Ground-state bootstrap of coupled anharmonic modes

On the whole of ℝ³, with ħ = 1, H = ½(p_x² + p_y² + p_z²) + V and
  V = −x² + 0.5x⁴ + 0.5y² + 0.1y⁴ + 2z² + 0.25z⁴ + 0.5xyz² + 2xz + 0.5y²z².
Bound the ground energy E₀ on both sides.

Bounds, including derived ones, are rounded outwards (lower ones down, upper ones up). Widths, growth factors and percentages come from the printed numbers, and keep two significant digits.

The ground state is invariant under (x, y, z) → (−x, −y, −z). The partial derivatives of V are
  V_x = 2x³ + 0.5yz² − 2x + 2z
  V_y = 0.5xz² + 0.4y³ + yz² + y
  V_z = xyz + y²z + z³ + 2x + 4z
Stationarity, ⟨[H, O]⟩ = 0, gives
  O = xp_x: ⟨p_x²⟩ = 2⟨x⁴⟩ + 0.5⟨xyz²⟩ − 2⟨x²⟩ + 2⟨xz⟩
  O = yp_y: ⟨p_y²⟩ = 0.5⟨xyz²⟩ + 0.4⟨y⁴⟩ + ⟨y²z²⟩ + ⟨y²⟩
  O = zp_z: ⟨p_z²⟩ = ⟨xyz²⟩ + ⟨y²z²⟩ + ⟨z⁴⟩ + 2⟨xz⟩ + 4⟨z²⟩
  O = xp_y − yp_x: −2⟨x³y⟩ + 0.5⟨x²z²⟩ + 0.4⟨xy³⟩ + ⟨xyz²⟩ − 0.5⟨y²z²⟩ + 3⟨xy⟩ − 2⟨yz⟩ = 0
  O = xp_z − zp_x: −2⟨x³z⟩ + ⟨x²yz⟩ + ⟨xy²z⟩ + ⟨xz³⟩ − 0.5⟨yz³⟩ + 2⟨x²⟩ + 6⟨xz⟩ − 2⟨z²⟩ = 0
So E₀ = ⟨ε⟩, with ε = 1.5x⁴ + 1.5xyz² + 0.3y⁴ + 1.5y²z² + 0.75z⁴ − 2x² + 4xz + y² + 4z².

Every state has ⟨O†O⟩ ≥ 0, and the ground state also has ⟨O†[H, O]⟩ ≥ 0, as O cannot lower its energy. For O = ∂_x + W, with a polynomial W, these are ⟨P⟩ ≥ 0 and ⟨N⟩ ≥ 0, where
  P = xV_x + W² − W_x, N = ½V_xx − 2WV_x + 0.5|∇W|², and likewise in the other variables.

From below:
  O = ∂_x + 0.6x + 0.1y + 0.7z: P₁ = 2x⁴ + 0.5xyz² − 1.64x² + 0.12xy + 2.84xz + 0.01y² + 0.14yz + 0.49z² − 0.6
  O = ∂_y + 0.1x + 1.2y − 0.1z: P₂ = 0.5xyz² + 0.4y⁴ + y²z² + 0.01x² + 0.24xy − 0.02xz + 2.44y² − 0.24yz + 0.01z² − 1.2
  O = ∂_z + 0.7x − 0.1y + 1.9z: P₃ = xyz² + y²z² + z⁴ + 0.49x² − 0.14xy + 4.66xz + 0.01y² − 0.38yz + 7.61z² − 1.9
  ε − 0.5P₁ − 0.5P₂ − 0.5P₃ = 0.5x⁴ + 0.5xyz² + 0.1y⁴ + 0.5y²z² + 0.25z⁴ − 1.43x² − 0.11xy + 0.26xz − 0.23y² + 0.24yz − 0.055z² + 1.85
This equals 0.45 + vᵀGv, where the positive pivots of G's Gaussian elimination show that it is a sum of squares:
  v = (z², yz, y², xz, xy, x², 1), G = [0.25, 0, 0.051, 0, 0.065, −0.1, −0.0275; 0, 0.398, 0, 0.185, 0.038, −0.02, 0.12; 0.051, 0, 0.1, −0.038, 0, −0.023, −0.115; 0, 0.185, −0.038, 0.2, 0.02, 0, 0.13; 0.065, 0.038, 0, 0.02, 0.046, 0, −0.055; −0.1, −0.02, −0.023, 0, 0, 0.5, −0.715; −0.0275, 0.12, −0.115, 0.13, −0.055, −0.715, 1.4], pivots ≈ 0.25, 0.40, 0.090, 0.098, 0.023, 0.43, 0.028
Hence E₀ ≥ 0.45.

From above:
  O = ∂_x + 1.78x + 0.005y + 0.121z: N₄ = −7.12x⁴ − 0.02x³y − 0.484x³z − 1.78xyz² − 0.005y²z² − 0.121yz³ + 10.12x² + 0.02xy − 6.636xz − 0.02yz − 0.484z² + 0.591533
  O = ∂_y + 0.005x + 1.45y − 0.005z: N₅ = −0.005x²z² − 0.004xy³ − 1.46xyz² + 0.005xz³ − 1.16y⁴ + 0.004y³z − 2.9y²z² + 0.01yz³ − 0.01xy − 2.3y² + 0.01yz + 0.5z² + 1.551275
  O = ∂_z + 0.121x − 0.005y + 2.39z: N₆ = −0.242x²yz − 0.232xy²z − 4.78xyz² − 0.242xz³ + 0.01y³z − 4.78y²z² + 0.01yz³ − 4.78z⁴ − 0.484x² + 0.52xy − 10.528xz + 0.5y² + 0.04yz − 17.62z² + 4.863383
  −ε − 0.22N₄ − 0.41N₅ − 0.22N₆ = 0.0664x⁴ + 0.0044x³y + 0.10648x³z + 0.05324x²yz + 0.00205x²z² + 0.00164xy³ + 0.05104xy²z + 0.5418xyz² + 0.05119xz³ + 0.1756y⁴ − 0.00384y³z + 0.7417y²z² + 0.02032yz³ + 0.3016z⁴ − 0.11992x² − 0.1147xy − 0.22392xz − 0.167y² − 0.0085yz − 0.22212z² − 1.83610427
This equals −2.04 + vᵀGv:
  v = (z², yz, y², xz, xy, x², 1), G = [0.3016, 0.01016, 0.12, 0.025595, 0.1, −0.063, −0.11106; 0.01016, 0.5017, −0.00192, 0.1709, −0.004, 0.005, −0.00425; 0.12, −0.00192, 0.1756, 0.02952, 0.00082, −0.032, −0.0835; 0.025595, 0.1709, 0.02952, 0.12805, 0.02162, 0.05324, −0.11196; 0.1, −0.004, 0.00082, 0.02162, 0.064, 0.0022, −0.05735; −0.063, 0.005, −0.032, 0.05324, 0.0022, 0.0664, −0.05996; −0.11106, −0.00425, −0.0835, −0.11196, −0.05735, −0.05996, 0.20389573], pivots ≈ 0.30, 0.50, 0.13, 0.065, 0.011, 0.0018, 0.0089
Hence E₀ ≤ 2.04.

Give weight 1 to x, y and z and weight 2 to each momentum. Both conditions, for all O up to a total weight, and stationarity, for products of two such O, form a semidefinite program in the moments. Its least and greatest ⟨H⟩ bound E₀, and its duals are checked exactly. The width between the bounds is relative to the zero-point energy, E₀ − min V ≈ 2.61.

constraints | free moments | lower | upper | width | seconds
⟨V⟩ with position moments only | 21 | −1.1106 | none | — | 0.02
weight 2, without ⟨O†[H, O]⟩ ≥ 0 | 18 | 0.62 | none | — | 0.03
weight 2 (13 operators) | 18 | 0.62 | 1.86 | 0.48 | 0.04
weight 3 (32 operators) | 52 | 1.455 | 1.69 | 0.090 | 0.2
weight 4 (71 operators) | 109 | 1.49543 | 1.563 | 0.026 | 3
weight 5 (140 operators) | 225 | 1.495983 | 1.496072 | 3.4×10⁻⁵ | 58

Trial states give E₀ ≤ 1.71 (Hartree product) and E₀ ≤ 1.495997 (24 oscillator states a variable). The bootstrap's upper bound passes the first at weight 3.

With constraints left out at weight 4, each bound's distance from the opposite end of the best interval, [1.495983, 1.495997], grows by the factor in brackets:

restriction | lower | upper
no product of two momenta | 1.4906 (×9.5) | 1.592 (×1.4)
no O above weight 2 mixes variables | 1.35 (×260) | 1.74 (×3.6)
no O above weight 2 mixes three variables | 1.49536 (×1.1) | 1.571 (×1.1)
⟨O†[H, O]⟩ ≥ 0 only to weight 3, stationarity kept | 1.455 (×72) | 1.69 (×2.9)
no O of weight 4 acts on x | 1.456 (×71) | 1.68 (×2.7)

The same constraints bound other means. The further columns are uncertified.

mean of | certified at weight 4 | a loose optimum at weight 2, without ⟨O†[H, O]⟩ ≥ 0 | Hartree product state
x² | [0.77, 0.91] | 1.530 | 0.78
y² | [0.38616, 0.38653] | 0.45 | 0.38
z² | [0.308, 0.332] | 0.49 | 0.27
xy | [−0.073, −0.055] | −0.13 | −0.026
yz | [0.0283, 0.0371] | 0.071 | 0.010
xz | [−0.302, −0.245] | −0.59 | −0.13
x⁴ | [1.31, 1.59] | 2.344 | 1.25
p_x² | [0.56, 0.75] | 0.31 | 0.68

The loose optimum has ⟨x⁴⟩/⟨x²⟩² = 1.00, as if |x| took a single value, while the true ratio is in [1.5, 2.7]. O = x − 0.1y − 0.31z − 0.1x³ + 0.01x²y has zero mean, ⟨O[H, O]⟩ ≤ 0.3772 and ⟨O²⟩ ≥ 0.7165, so E₁ − E₀ ≤ 0.527 (diagonalization gives 0.473). A Gaussian with variances 0.5, 0.39 and 0.22 gives E₀ ≤ 1.774, above the best upper bound by 11% of the zero-point energy.